Freezing one spin at a time: a lower bound for a 12-site piece of the triangular lattice in the Hubbard model

The sites, with one orbital each, lie on a triangular grid:

 1   2   3       4
       5   6   7   8
         9  10
          11  12

The 19 nearest-neighbour bonds are 1–2–3, 5–6–7–8, 9–10–11–12, 2–5, 3–5, 3–6, 4–7, 4–8, 5–9, 6–9, 6–10, 7–10, 9–11 and 10–12. The Hamiltonian is H = −t Σ hᵢⱼ + U Σ nᵢ↑nᵢ↓, where hᵢⱼ = Σσ (c†ᵢσ cⱼσ + h.c.) hops along a bond. Here t = 1 and U = 4, so energies are in units of t.

We bound E₀, the lowest energy of this finite lattice model with 14 electrons, from below using only 12×12 matrices.

Bounds are rounded outwards (lower ones down, upper ones up), unless marked “about”. Gaps and percentages come from the printed numbers.

The one-electron levels are −3.756, −2.288, −1.925, −0.858, 0 (twice), 1 (twice), 1.148, 1.578, 2 and 2.100, so 14 free electrons leave an open shell, with two in the two orbitals at 1. Minimizing the one-body part and the interaction separately gives about −7.65. From above, the best determinant found, with Sᶻ = 1, gives −0.891 and a Lanczos vector of spin 0 over 627,264 determinants gives E₀ ≤ −2.203, a correlation energy of 1.312.

Every multiplet has a state with seven electrons of each spin. Write H = H↑ + H↓, where H↑ has the up spins' one-body terms and half of the interaction. The down electrons don't move in H↑ (a Falicov–Kimball model), so its minimum is found by freezing them on seven sites, raising those by 2, and filling the lowest seven levels. H↓ has the same minimum. There are 792 patterns, in 582 symmetry classes, and all were bounded in interval arithmetic in 0.02 s. These are the lowest eight and the highest two. A bond is cut if just one of its ends holds a frozen electron.

frozen on | equivalent patterns | bonds cut | moving electrons there | energy ≥
{2, 3, 5, 6, 7, 10, 11} | 1 | 9 | 2.48 | −2.2370
{2, 3, 5, 6, 9, 10, 11} | 1 | 5 | 2.40 | −2.1844
{2, 3, 5, 6, 7, 9, 10} | 1 | 6 | 2.37 | −2.1777
{2, 4, 6, 7, 8, 9, 10} | 1 | 9 | 2.48 | −2.1345
{2, 3, 5, 6, 10, 11, 12} | 1 | 7 | 2.49 | −2.1282
{2, 3, 5, 7, 10, 11, 12} | 1 | 10 | 2.53 | −2.0931
{2, 3, 5, 6, 7, 10, 12} | 1 | 8 | 2.49 | −2.0753
{2, 3, 5, 7, 9, 10, 11} | 1 | 10 | 2.53 | −2.0351
{1, 3, 4, 5, 8, 9, 12} | 1 | 12 | 2.97 | −0.6420
{1, 3, 4, 8, 9, 11, 12} | 1 | 11 | 3.01 | −0.5307

With {2, 3, 5, 6, 7, 10, 11} frozen, the filled levels are −2.405, −1.513, −0.831, −0.343, 0.554, 1 and 1.302, and the next is 2.455. Before rounding, the filled levels add up to the table's first energy, so E₀ ≥ 2×(−2.2370) = −4.4740. That closes 58% of the distance from −7.65 to the upper bound and leaves 173% of the correlation energy.

Nothing yet makes the frozen and the moving electrons share one density, as the two spins do at Sᶻ = 0 in any multiplet. Adding Σ wᵢ(nᵢ↑ − nᵢ↓) to H↑ and subtracting it from H↓ leaves H unchanged, and keeps the halves mirror images. A moving electron now pays wᵢ and a frozen one −wᵢ. The table gives mean densities per spin and site for the pattern above, each rounded on its own, and tuned values of w, with w₁ = 0.

equivalent sites | frozen | moving | trial state | w
1 | 0 | 0.92 | 0.58 | 0
2 | 1 | 0.33 | 0.56 | −0.22
3 | 1 | 0.38 | 0.61 | −0.12
4, 8 | 0 | 0.97 | 0.61 | −0.12
5 | 1 | 0.35 | 0.59 | −0.35
6 | 1 | 0.41 | 0.55 | −0.31
7 | 1 | 0.44 | 0.55 | −0.37
9 | 0 | 0.82 | 0.59 | −0.15
10 | 1 | 0.37 | 0.54 | −0.4
11 | 1 | 0.21 | 0.59 | −0.15
12 | 0 | 0.83 | 0.61 | −0.06

lowest patterns now | bonds cut | filled levels' sum ≥ | Σw over the pattern | energy ≥
{2, 3, 5, 6, 10, 11, 12} | 7 | −3.3218 | −1.61 | −1.7118
{2, 3, 4, 7, 8, 9, 12} | 12 | −2.8696 | −1.16 | −1.7096
{2, 3, 4, 9, 10, 11, 12} | 10 | −2.9280 | −1.22 | −1.7080
{1, 2, 4, 7, 8, 9, 12} | 10 | −2.7468 | −1.04 | −1.7068
{1, 2, 3, 4, 7, 8, 9} | 9 | −2.8053 | −1.1 | −1.7053
{1, 2, 4, 6, 7, 8, 9} | 9 | −2.9946 | −1.29 | −1.7046

So E₀ ≥ 2×(−1.7118) = −3.4236, and the gap shrinks by 46%, to 93% of the correlation energy. For other U and electron numbers N the same steps give:

U | N | a lowest pattern at w = 0 | bonds cut | E₀ ≥ | with tuned w | E₀ ≤ (determinant)
−4 | 14 | {1, 3, 4, 7, 8, 9, 12} | 12 | −37.130 | −36.607 | −34.790
0.5 | 14 | {2, 3, 5, 6, 7, 10, 11} | 9 | −14.071 | −13.831 | −13.658
2 | 14 | {2, 3, 5, 6, 7, 10, 11} | 9 | −9.697 | −8.929 | −7.805
8 | 14 | {2, 3, 5, 6, 7, 9, 10} | 6 | 4.547 | 5.745 | 9.194
16 | 14 | {2, 3, 5, 6, 9, 10, 11} | 5 | 21.177 | 22.364 | 25.766
4 | 8 | {1, 3, 9, 12} | 10 | −14.673 | −14.212 | −12.548
4 | 10 | {4, 5, 6, 8, 11} | 12 | −12.948 | −12.685 | −10.490
4 | 12 | {2, 4, 5, 6, 10, 11} | 14 | −10.130 | −9.313 | −6.632
4 | 16 | {3, 5, 6, 7, 9, 10, 11, 12} | 4 | 3.385 | 4.466 | 6.410
4 | 18 | {2, 3, 5, 6, 7, 9, 10, 11, 12} | 3 | 13.012 | 14.142 | 15.047
4 | 20 | {1, 2, 3, 5, 6, 7, 9, 10, 11, 12} | 2 | 23.898 | 24.435 | 25.074